TM gap above band 1 of a hexagonal photonic crystal of round rods, with plane group p3

Light in the plane of an infinite crystal obeys −∇²E = (2πν)² εE, for the field perpendicular to the plane, where ν is 1 over the vacuum wavelength. The cell is spanned by two unit vectors 120° apart. With centres in fractional coordinates, ε = 12 in a disc of radius 0.12 centred at (1/3, 2/3); ε = 12 in discs of radius 0.06 centred at (0, 1/4), (1/4, 0) and (3/4, 3/4); and ε = 1 elsewhere. Bound max ν₁(k) and min ν₂(k) over the Brillouin zone.

Bounds, including that on |k|, are rounded outwards (lower ones down, upper ones up). So are the percentages that bound gap/midgap, which come from the printed bounds on ν.

Wave vectors are listed in the reciprocal basis, so exp(2πi G·r) is periodic for integers G = (h, j), and |G|² = (4/3)[h² + hj + j²]. The discs fill f = π×0.12²/(√3/2) ≈ 0.05224 and 3×π×0.06²/(√3/2) ≈ 0.03918 of the cell. So ε has mean 2.006 and Fourier coefficients 11 × Σ f F S, where F = 2J₁(x)/x at x = 2π|G| × radius, and S is the mean of exp(−2πi G·r) over the centres. These are the first few, with each entry calculated from unrounded values:

G | G² | x | F | S | coefficient
(1, 0) | 4/3 | 0.87, 0.44 | 0.908, 0.976 | −0.5 − 0.866i, 0.333 | −0.121 − 0.452i
(1, 1) | 4 | 1.51, 0.75 | 0.741, 0.931 | 1, −0.333 − 0.667i | 0.292 − 0.267i
(2, 0) | 16/3 | 1.74, 0.87 | 0.666, 0.908 | −0.5 + 0.866i, −0.333 | −0.322 + 0.331i
(1, 2) | 28/3 | 2.30, 1.15 | 0.468, 0.843 | −0.5 + 0.866i, −0.333 − 0.667i | −0.256 − 0.009i
(2, 1) | 28/3 | 2.30, 1.15 | 0.468, 0.843 | −0.5 − 0.866i, −0.333 − 0.667i | −0.256 − 0.475i
(3, 0) | 12 | 2.61, 1.31 | 0.358, 0.801 | 1, 0.333 | 0.321
(2, 2) | 16 | 3.02, 1.51 | 0.221, 0.741 | 1, −0.333 | 0.020

Write [g] for a function's matrix in the kept plane waves. Ritz's method, with [ε], gives upper bounds. By Cauchy–Schwarz, multiplication by a positive g is at least the operator that is [1/g]⁻¹ on those waves and 0 on the rest. Apply that to g = c − ε, with a constant c > 12. The omitted waves then decouple and see ε = c. So replacing [ε] by c − [1/g]⁻¹ gives lower bounds, so long as each omitted wave has |k + G|² ≥ cν².

For example, at k = (1/2, 0) keep the two waves with |k + G|² = 1/3, the next having 1. The better standing wave puts 0.0914 + 0.0425 of its square in the discs, so ν₁² ≤ (1/3)/(0.1339×12 + 0.8661×1), or ν₁ ≤ 0.368. For ν = 0.252, c ≈ 15.75, and the replacement's larger eigenvalue is c − 1/(0.1339×0.26667 + 0.8661×0.067797) ≈ 5.160, at most |k|²/ν² ≈ 5.249. So ν₁ ≥ 0.252 there.

Symmetry and time reversal leave 1/6 of the zone, a triangle with corners Γ = (0, 0), K′ = (2/3, −1/3) and K = (1/3, 1/3). There |k| ≤ 0.6667, so c = (least omitted |G| − 0.6667)²/0.59², rounded down, serves up to ν = 0.59. Where a coarse search puts the edges:

waves | next G² | c | ν₁ at K′ | ν₂ at M = (1/2, 0) | time
13 | 16/3 | 7.75 | ≤ 0.372, no lower bound | ≤ 0.455, no lower bound | 3 ms
43 | 52/3 | 35.1 | [0.3502, 0.3601] | [0.426, 0.448] | 9 ms
121 | 48 | 112 | [0.3575, 0.3593] | [0.4418, 0.4444] | 48 ms
349 | 388/3 | 329 | [0.35877, 0.35910] | [0.44347, 0.44399] | 0.7 s

With 349 waves, the symmetry points and corners have:

k | vacuum ν² | ν₁ | ν₂
Γ | 0, 4/3 (×6) | [0.000, 0.001] | [0.550, 0.551]
M = (1/2, 0) | 1/3 (×2) | [0.336, 0.338] | [0.443, 0.444]
K′ | 4/9 (×3) | [0.358, 0.360] | [0.479, 0.480]

The quadratic form is convex in k. So on a triangle, the top Ritz value in the centre's lowest state is greatest at a corner, and bounds ν₁ from above. Five triangles give ν₁ ≤ 0.4090:

corners | its ν there
Γ, (1/3, −1/6), (1/6, 1/6) | 0.0188, 0.2319, 0.2319
(1/6, 1/6), (1/3, −1/6), (1/3, 1/12) | 0.2288, 0.2289, 0.2973
(1/6, 1/6), (1/3, 1/12), (1/4, 1/4) | 0.2330, 0.2931, 0.3273
(1/4, 1/4), (1/3, 1/12), K | 0.3242, 0.3041, 0.3899
(1/3, −1/6), K′, K | 0.2567, 0.4064, 0.4090

For ν₂, take the lower-bound form, replace it by its tangent in k at the centre, and add a large penalty, of rank one, on its own lowest state there. The least eigenvalue is then at most ν₂², and concave in k, so it's least at a corner. Five triangles give ν₂ ≥ 0.4090:

corners | its ν there
Γ, (1/3, −1/6), (1/6, 1/6) | 0.5411, 0.4982, 0.4982
(1/6, 1/6), (1/3, −1/6), (1/3, 1/12) | 0.5034, 0.4972, 0.4710
(1/6, 1/6), (1/3, 1/12), K | 0.4958, 0.4721, 0.4375
(1/3, −1/6), (1/2, 0), K | 0.4657, 0.4222, 0.4156
(1/3, −1/6), K′, (1/2, 0) | 0.4811, 0.4447, 0.4090

Now bisect the worst cell repeatedly, each half keeping its parent's bound if that is better.

triangles | max ν₁ ≤ | min ν₂ ≥ | gap/midgap ≥ | time
1 + 1 | 0.4353 | 0.3689 | not proved | 0.3 s
5 + 5 | 0.4090 | 0.4090 | not proved | 1.8 s
20 + 20 | 0.3630 | 0.4375 | 18.6% | 6.5 s
80 + 80 | 0.3591 | 0.4434 | 21.0% | 27 s

So 0.3591 < ν < 0.4434 has no TM mode. Conversely ν₁ ≥ 0.35877 at K′ and ν₂ ≤ 0.44399 at M = (1/2, 0), which encloses both edges and limits the ratio to 21.3%. Before rounding, the cutoff's uncertainty in those two levels makes up nearly all of the enclosures' combined width. The Ritz states of ν₁ at K and ν₂ at M = (1/2, 0) hold 82% and 51% of their electric energy where ε = 12.

TE modes fill this gap: band 1 runs from 0 at Γ to above 0.582 at K′.

With 151 waves and other sizes:

radius | max ν₁ | min ν₂
0.105, 0.045 | [0.389, 0.392] | [0.488, 0.493]
0.115, 0.055 | [0.367, 0.370] | [0.457, 0.461]
0.125, 0.065 | [0.347, 0.350] | [0.426, 0.429]
0.135, 0.075 | [0.330, 0.333] | [0.397, 0.400]

Raising ε anywhere lowers every frequency, so 0.392 < ν < 0.397 stays free of TM modes even if each radius errs independently by up to 0.015.